The hyperfine ground state of a metal ion with 5 nuclei

A spin 1/2, S₁, has H = Σ A S₁·I (model values, MHz) with 1 × ⁵⁹Co (I = 7/2, A = 24), 2 × ¹⁹F (I = 1/2, A = 12) and 2 × ¹⁹F (I = 1/2, A = 6). Bound the lowest energy E₀.

Bounds are rounded outwards (lower ones down, upper ones up), term by term in the sums for δ. Errors come from the printed bounds.

E₀ is at least the sum of the minima of H's parts, and for spins a ≤ b a dot product lies between −a(b+1) and ab. Nucleus by nucleus, E₀ ≥ −24×(1/2)×(7/2 + 1) − 2×12×(1/2)×(1/2 + 1) − 2×6×(1/2)×(1/2 + 1) = −81.

Call the groups' total spins S₂ to S₄. A star of bonds has no sign problem, so by Perron–Frobenius the ground state has each at its largest size, K = 7/2 for S₂, 2×1/2 = 1 for S₃ and 2×1/2 = 1 for S₄. Lieb–Mattis gives its total spin, S = |7/2 + 1 + 1 − 1/2| = 5. The collinear state gives E₀ ≤ −(1/2)×(24×7/2 + 12×1 + 6×1) = −51, and group by group E₀ ≥ −24×(1/2)×(7/2 + 1) − 12×(1/2)×(1 + 1) − 6×(1/2)×(1 + 1) = −72.

Slice the couplings into nested layers, each with one coupling to a sum of spins S(…):
  12 S₁·S₂ ≥ −12×(1/2)×(7/2 + 1) = −27
  6 S₁·S(2,3) ≥ −6×(1/2)×(9/2 + 1) = −16.5
  6 S₁·S(2,3,4) ≥ −6×(1/2)×(11/2 + 1) = −19.5
So E₀ ≥ −63.

For spin 1/2 and A > 0 the ground state has every group up and the central spin down, mixed with single flip-flops. Its energy is −ΣAK/2 − δ, where the secular equation reads δ = Σ A²K/(2ΣAK + 2δ − A). Here 2ΣAK = 204 and A²K = 24²×7/2 = 2016, 12²×1 = 144, 6²×1 = 36. The right side falls with δ, so upper and lower bounds alternate, starting from half the largest A:
  δ ≤ 12 gives δ ≥ 2016/204 + 144/216 + 36/222 ≥ 9.88 + 0.66 + 0.16 = 10.7
  δ ≥ 10.7 gives δ ≤ 2016/201.4 + 144/213.4 + 36/219.4 ≤ 10.01 + 0.68 + 0.17 = 10.86
  δ ≤ 10.86 gives δ ≥ 2016/201.72 + 144/213.72 + 36/219.72 ≥ 9.994 + 0.673 + 0.163 = 10.83
  δ ≥ 10.83 gives δ ≤ 2016/201.66 + 144/213.66 + 36/219.66 ≤ 9.998 + 0.674 + 0.164 = 10.836
So E₀ ≥ −(204/4 + 10.836) = −61.836, and E₀ ≤ −61.83.

From above, couple spins of sizes a and b to c (a ⊗ b → c), step by step. In a coupled state Sᵢ acts as gᵢS(X) (projection theorem), with g = 1 at first. Joining X to Y adds the energy G times the product S(X)·S(Y), where G = Σ A gᵢgⱼ over the bonds between them:
  Align S(2,3) to 9/2: g = 2/9 for spin 1 and 7/9 for spin 7/2.
  S₁ with S(2,3), 1/2 ⊗ 9/2 → 4: product (20 − 0.75 − 24.75)/2 = −2.75, G = 24×(7/9) + 12×(2/9) = 64/3, energy −176/3; g scales by (0.75 − 2.75)/20 = −1/10 and 11/10.
  S(1,2,3) with S₄, 4 ⊗ 1 → 5: product (30 − 20 − 2)/2 = 4, G = 6×(−1/10) = −0.6, energy −2.4.
So E₀ ≤ −176/3 − 2.4 = −916/15, with S = 5.

Diagonalizing 4 states certifies −61.8345 ≤ E₀ ≤ −61.8344 MHz. Measured from the upper end, and relative to the 10.8344 that it gains below the collinear state, the errors are 177% for nuclei, 94% for groups, 11% for layers, 0.015% for δ's lower bound on E₀ and 7.1% for the coupled state. At total Sᶻ = 5, ⟨Sᶻ⟩ ≈ −0.403 for S₁, 3.410 for S₂, 0.994 for S₃ and 0.999 for S₄.